Ising tetrahedron of four spins with a uniform cavity mode

With Pauli matrices X, Y, Z, and no cut-off on the quanta, whose energy is the unit,
H = h + a†a + gV(a + a†), g = 0.5,
h = X₁ + X₂ + X₃ + X₄ − 0.25(Z₁Z₂ + Z₁Z₃ + Z₁Z₄ + Z₂Z₃ + Z₂Z₄ + Z₃Z₄),
V = Z₁ + Z₂ + Z₃ + Z₄.
Enclose the lowest energy E.

Bounds are rounded outwards (lower ones down, upper ones up). Gaps come from the printed numbers.

h has the lowest level −4.122. With |A|² = A†A, dropping |a + gV|² leaves h − 0.25V² ≥ −6.543, where
V² = 4 + 2(Z₁Z₂ + Z₁Z₃ + Z₁Z₄ + Z₂Z₃ + Z₂Z₄ + Z₃Z₄).
The bound ignores the commutators
C = [h, V] = −2i(Y₁ + Y₂ + Y₃ + Y₄),
D = [V, C] = −4(X₁ + X₂ + X₃ + X₄),
C†C = 16 + 8(Y₁Y₂ + Y₁Y₃ + Y₁Y₄ + Y₂Y₃ + Y₂Y₄ + Y₃Y₄).

Eigenstates have ⟨[H, Va]⟩ = ⟨(C − V)a − gV²⟩ = 0. Adding cg times this and its adjoint turns the square into |a + g(1 − c)V − gcC|², and leaves h − g²[(1 + c²)V² − c(1 − c)D + c²C†C]. Its lowest level, a lower bound on E for any c, is at least −6.451 at c = 0.05, −6.403 at 0.1, −6.401 at 0.15, −6.447 at 0.2 and −6.585 at 0.25 (near the best of eleven values tried, 7 ms in all). For c = 0.15 the operator is
h − 0.255625V² + 0.031875D − 0.005625C†C = −1.1125 + 0.8725(X₁ + X₂ + X₃ + X₄) − 0.045(Y₁Y₂ + Y₁Y₃ + Y₁Y₄ + Y₂Y₃ + Y₂Y₄ + Y₃Y₄) − 0.76125(Z₁Z₂ + Z₁Z₃ + Z₁Z₄ + Z₂Z₃ + Z₂Z₄ + Z₃Z₄).

The adiabatic bound works with the coordinate q = (a + a†)/2 instead. The zero-point energy of an oscillator of frequency κ gives a†a ≥ (1 − κ²)q² − (1 − κ)/2, and what is left can be minimized at each q. The lowest level of h + qV is concave in q, so it lies above its chords, and its slope is at most 4 in size. At q = 0, ±0.4, …, ±2.4 it is at least −4.122, −4.744, −5.93, −7.289, −8.727, −10.211, −11.724. With κ = 0.05 the worst piece is −2.791 − 3.71q + 0.9975q² − 0.475, at q ≈ 1.860, so E ≥ −6.716. A finer and wider grid gives −6.712 at κ = 0.05, and a coherent state at q = 1.9 gives E ≤ −6.226.

Ritz gives −4.754 with 1 quantum, −5.218 with 2, −5.834 with 4, −6.219 with 8 and −6.2531792 with 16. From below, E ≥ x if every 16×16 pivot Fₙ = h + n − x − (n + 1)g²VFₙ₊₁⁻¹V is positive, where a completed square shows Fₙ ≥ n/2 for large n. With that and Ritz at 32 quanta, E is in [−6.2531825, −6.2531824] (40 ms). Relative to the shift from h's level (≈ 2.13) the gaps are 14% (square), 6.9% (commutator) and 22% (adiabatic).

uncertified means | h | V² | D | C†C
lowest level at c = 0 | −3.35 | 12.78 | 9.00 | 6.95
at c = 0.15 | −3.06 | 13.80 | 7.33 | 8.93
Ritz state, with ⟨a†a⟩ ≈ 3.4 | −2.80 | 14.24 | 6.07 | 15.55

As g varies, with the lower bounds on the left:
g | square | commutator (c) | adiabatic (κ) | E | coherent state
0.125 | −4.222 | −4.193 (0.25) | −4.205 (0.85) | [−4.168, −4.167] | −4.121
0.25 | −4.562 | −4.453 (0.25) | −4.509 (0.4) | [−4.347, −4.346] | −4.148
0.375 | −5.272 | −5.101 (0.2) | −5.284 (0.15) | [−4.907, −4.906] | −4.821
0.5 | −6.543 | −6.401 (0.15) | −6.712 (0.05) | [−6.254, −6.253] | −6.226
0.75 | −11.018 | −10.948 (0.05) | −11.378 (0.05) | [−10.889, −10.888] | −10.878
1 | −17.805 | −17.764 (0.03) | −18.229 (0) | [−17.732, −17.731] | −17.727